One- and two-photon Jaynes–Cummings model with a Kerr term: lowest level of a sector

A doublet (σz = ±1, σ₊ = σ₋† = |↑⟩⟨↓|) couples to an untruncated oscillator a. In units of a's quantum,
H = a†a + 1.5σz + 0.1a†²a² + 0.6(a²σ₊ + a†²σ₋) + 1.5(aσ₊ + a†σ₋).
Enclose the lowest energy E among the states that H connects to |1,↓⟩ (one quantum).

Bounds are rounded outwards (lower ones down, upper ones up). Gaps, misses and percentage errors come from the printed numbers.

a²σ₊ annihilates |1,↓⟩, and aσ₊ and a†²σ₋ alternately generate |1,↓⟩, |0,↑⟩, |2,↓⟩, |1,↑⟩, |3,↓⟩, …. In this chain d(n) = ⟨n|H|n⟩ and β(n) = ⟨n−1|H|n⟩², counting sites from 0.
|j+1,↓⟩: d(2j) = (j+1) − 1.5 + 0.1j(j+1) = 0.1j² + 1.1j − 0.5, β(2j) = 0.36j(j+1).
|j,↑⟩: d(2j+1) = 0.1j² + 0.9j + 1.5, β(2j+1) = 2.25(j+1).
Thus d = −0.5, 1.5, 0.7, 2.5, 2.1, 3.7, 3.7, 5.1, … and β = 0, 2.25, 0.72, 4.5, 2.16, 6.75, 4.32, 9, ….

For any weight q > 0, a link can lower the energy by at most qψ(n)² + (β/q)ψ(n−1)², by a completed square. So H ≥ diag R, with R(n) = d(n) − q(n) − β(n+1)/q(n+1) and q(0) = 0. The weights q(2j) = 0.6(j+1) and q(2j+1) = 1.2(j+1) give, for n ≥ 1,
R(2j) = 0.1j² + 1.1j − 0.5 − 0.6(j+1) − 1.875 = 0.1j² + 0.5j − 2.975,
R(2j+1) = 0.1j² + 0.9j + 1.5 − 1.2(j+1) − 0.6(j+1) = 0.1j² − 0.9j − 0.3.
So R = −2.375, −0.3, −2.375, −1.1, −1.575, … and E ≥ R(0) = −2.375.

Now keep sites 0 to 10 exact. For the tail, q(2j) = 0.8(j+1) and q(2j+1) = 1.2(j+1) give, for n ≥ 1,
R(2j) = 0.1j² + 1.1j − 0.5 − 0.8(j+1) − 1.875 = 0.1j² + 0.3j − 3.175,
R(2j+1) = 0.1j² + 0.9j + 1.5 − 1.2(j+1) − 0.45(j+1) = 0.1j² − 0.75j − 0.15.
Beyond site 10, R(n) ≥ R(11) = −1.4 ≥ x = −1.566, so there the pivots of H − x, eliminated inwards by p(n) = d(n) − x − β(n+1)/p(n+1), are at least q(n). From q(11) = 7.2, rounding down:
p(10): 9.066 − 13.5/7.2 → 7.191
p(9): 8.266 − 10.8/7.191 → 6.764
p(8): 7.066 − 11.25/6.764 → 5.402
p(7): 6.666 − 7.2/5.402 → 5.333
p(6): 5.266 − 9/5.333 → 3.578
p(5): 5.266 − 4.32/3.578 → 4.058
p(4): 3.666 − 6.75/4.058 → 2.002
p(3): 4.066 − 2.16/2.002 → 2.987
p(2): 2.266 − 4.5/2.987 → 0.759
p(1): 3.066 − 0.72/0.759 → 2.117
p(0): 1.066 − 2.25/2.117 → 0.003
All are positive, so E ≥ −1.566. The state ψ = (50, −35, 40, −28, 21, −13, 8, −4, 2, −1) has Σψ² = 6804 and Σdψ² = −1250 + 1837.5 + 1120 + 1960 + 926.1 + 625.3 + 236.8 + 81.6 + 22 + 6.7 = 5566, and the links subtract 2(1750√2.25 + 1400√0.72 + 1120√4.5 + 588√2.16 + 273√6.75 + 104√4.32 + 32√9 + 8√7.2 + 2√11.25) ≥ 16205.2, so ⟨H⟩ ≤ (5566 − 16205.2)/6804 ≤ −1.563.

The coupling lowers the level by S = d(0) − E ≈ 1.06. Each row is a separate certificate, whose pivots keep more digits than the worked ones.
last site kept | lower (pivots) | upper (chain cut there) | gap/S | time
1 | −2.78 (tail) | −1.30 | 1.4 | 4 ms
3 | −2.18 (tail) | −1.48 | 0.66 | 5 ms
5 | −1.569 | −1.545 | 0.023 | 5 ms
8 | −1.56475 | −1.56379 | 9.1e-4 | 3 ms
11 | −1.564586 | −1.564570 | 1.5e-5 | 4 ms
14 | −1.564577459 | −1.564577426 | 3.1e-8 | 4 ms
(tail): set by the least R further out.

The bound −2.375 misses by 76% of S, of which 76% is ⟨R⟩ − R(0) and 24% the dropped squares. Uncertified, ⟨a†a⟩ ≈ 1.23 and ⟨σz⟩ ≈ −0.340.

Second-order perturbation theory about site 0 gives −0.5 − 2.25/2 ≈ −1.625, which is too low by 5.7% of S. Fourth order adds (2.25/2²)(2.25/2 − 0.72/1.2) ≈ 0.295, and the sum, −1.330, is too high by 22% of S.

With the couplings scaled by λ, new round weights, and the miss and S taken from each row's upper bound:
λ | bound from the least R | E | its miss/S
0.25 | −0.6125 | [−0.5693, −0.5692] | 63%
0.5 | −0.950 | [−0.768, −0.767] | 69%
1.5 | −5.08 | [−3.35, −3.34] | 61%
2 | −8.03 | [−6.11, −6.10] | 34%
3 | −17.00 | [−14.10, −14.09] | 21%